Excited levels of a Jaffe halo, bounded by tangent power laws

In the continuum in three dimensions, H = −½∇² + V(r) (ħ = 1, unit mass), with V(r) = −0.5 ln(1 + 1/r). A level (n,ℓ) has n radial nodes and angular momentum ℓ. Bound (0,5), (1,4), (3,1), (0,6), (4,0), (1,5), (2,8), (8,1) and (0,20), with errors relative to each level's binding energy.

Bounds are rounded outwards (lower ones down, upper ones up). Errors and gaps come from the printed numbers.

Here V′ = 0.5/(r(1 + r)) is positive, and V″ = −0.5(1 + 2r)/(r²(1 + r)²). If V is a convex function of h(r), each tangent c + a h lies below V and bounds every level from below, by min–max. Concavity gives upper bounds. Any contact radius t is valid. The tables round the best t, and give the tangent's a and c, the level in the potential a h, and the bound that results. Errors are measured from the middle of the node count's intervals, in the last table.

For h = −1/r, rV″ + 2V′ = 0.5/(r(1 + r)²) is positive, so V is convex in h. Then a = 0.5t/(1 + t) and c = 0.5/(1 + t) − 0.5 ln(1/t + 1). The Coulomb levels give E ≥ c − 0.5a²/N², with N = n + ℓ + 1. This is best where t³V′ = 0.5t²/(1 + t) equals N².
level | N | t | a | c | level of a h | lower | error
(0,5) | 6 | 73 | 0.493243 | −0.00004607 | −0.00337901 | −0.0034251 | 0.12%
(1,4) | 6 | 73 | 0.49324 | −0.0000461 | −0.0033790 | −0.003426 | 0.46%
(3,1) | 5 | 51 | 0.4904 | −0.000094 | −0.004810 | −0.00491 | 3.8%
(0,6) | 7 | 99 | 0.495000 | −0.00002517 | −0.00250026 | −0.0025255 | 0.079%
(4,0) | 5 | 51 | 0.4904 | −0.000094 | −0.004810 | −0.00491 | 8.6%
(1,5) | 7 | 99 | 0.495000 | −0.00002517 | −0.00250026 | −0.0025255 | 0.27%
(2,8) | 11 | 240 | 0.497925 | −0.00000432 | −0.00102450 | −0.0010289 | 0.13%
(8,1) | 10 | 200 | 0.49751 | −0.0000062 | −0.0012376 | −0.001244 | 2.4%
(0,20) | 21 | 880 | 0.49943246 | −0.00000032234 | −0.00028280361 | −0.0002831260 | 0.0028%

For h = r², rV″ − V′ = −0.5(2 + 3r)/(r(1 + r)²) is negative, so V is concave in h. Then a = 0.25/(t²(1 + t)) and c = −0.5 ln(1/t + 1) − 0.25/(1 + t). The oscillator gives E ≤ c + M√(0.5a), with M = 4n + 2ℓ + 3. This is best where t³V′ = 0.5t²/(1 + t) equals 0.25M².
level | M | t | a | c | level of a h | upper | error
(0,5) | 13 | 85 | 4.0235×10⁻⁷ | −0.008755 | 0.005831 | −0.00292 | 15%
(1,4) | 15 | 113 | 1.7174×10⁻⁷ | −0.006598 | 0.004396 | −0.00220 | 35%
(3,1) | 17 | 145 | 8.1443×10⁻⁸ | −0.005149 | 0.003431 | −0.00171 | 64%
(0,6) | 15 | 113 | 1.7174×10⁻⁷ | −0.006598 | 0.004396 | −0.00220 | 13%
(4,0) | 19 | 181 | 4.193×10⁻⁸ | −0.004128 | 0.002751 | −0.00137 | 70%
(1,5) | 17 | 145 | 8.1443×10⁻⁸ | −0.005149 | 0.003431 | −0.00171 | 32%
(2,8) | 27 | 370 | 4.922×10⁻⁹ | −0.002023 | 0.001339 | −0.00068 | 34%
(8,1) | 37 | 690 | 7.599×10⁻¹⁰ | −0.001086 | 0.000721 | −0.00036 | 70%
(0,20) | 43 | 930 | 3.105×10⁻¹⁰ | −0.0008059 | 0.0005358 | −0.000270 | 4.6%

For h = ln r, rV″ + V′ = −0.5/(1 + r)² is negative, so V is concave in h. Then a = 0.5/(1 + t) and c = −0.5 ln(t)/(1 + t) − 0.5 ln(1/t + 1). By scaling, E ≤ c + a[ε − ½ ln(2a)], where ε is a node-count bound for −∇² + ln r.
level | ε | t | a | c | level of a h | upper | error
(0,5) | 2.6727 | 78 | 0.0063291 | −0.033944 | 0.030743 | −0.00320 | 6.5%
(1,4) | 2.7416 | 90 | 0.0054945 | −0.030249 | 0.027456 | −0.00279 | 18%
(3,1) | 2.7456 | 90 | 0.0054945 | −0.030249 | 0.027478 | −0.00277 | 41%
(0,6) | 2.822 | 105 | 0.0047170 | −0.026692 | 0.024310 | −0.00238 | 5.7%
(4,0) | 2.83 | 107 | 0.0046296 | −0.026285 | 0.023940 | −0.00234 | 48%
(1,5) | 2.881 | 118 | 0.0042017 | −0.024264 | 0.022145 | −0.00211 | 16%
(2,8) | 3.3385 | 290 | 0.0017182 | −0.011463 | 0.010610 | −0.00085 | 17%
(8,1) | 3.5024 | 410 | 0.0012165 | −0.008537 | 0.007922 | −0.00061 | 50%
(0,20) | 3.901 | 900 | 0.000554939 | −0.00433016 | 0.00405258 | −0.0002775 | 2.0%

A validated node count gives the true levels. They are shown with the gap between the best bounds above and the uncertified mean radius:
level | E between | envelope gap | ⟨r⟩
(0,5) | −0.00342097 and −0.00342096 | 6.6% | 79.1
(1,4) | −0.0034102 and −0.0034101 | 19% | 89.5
(3,1) | −0.004729 and −0.004728 | 45% | 76.8
(0,6) | −0.00252352 and −0.00252351 | 5.8% | 106
(4,0) | −0.004521 and −0.004520 | 57% | 82.5
(1,5) | −0.00251870 and −0.00251869 | 16% | 118
(2,8) | −0.00102760 and −0.00102758 | 17% | 292
(8,1) | −0.0012153 and −0.0012152 | 52% | 306
(0,20) | −0.0002831182 and −0.0002831181 | 2.0% | 904

Of the eight steps between these levels in order of energy, the envelopes prove (1,4) < (0,6), (1,5) < (8,1) and (2,8) < (0,20). Convexity in −1/r itself (Baumgartner–Grosse–Martin) puts (1,4) above (0,5), (4,0) above (3,1) and (1,5) above (0,6), in fact by 0.000011, 0.00021 and 4.8×10⁻⁶. Concavity in r² puts (1,4) below (0,6), in fact by 0.00089.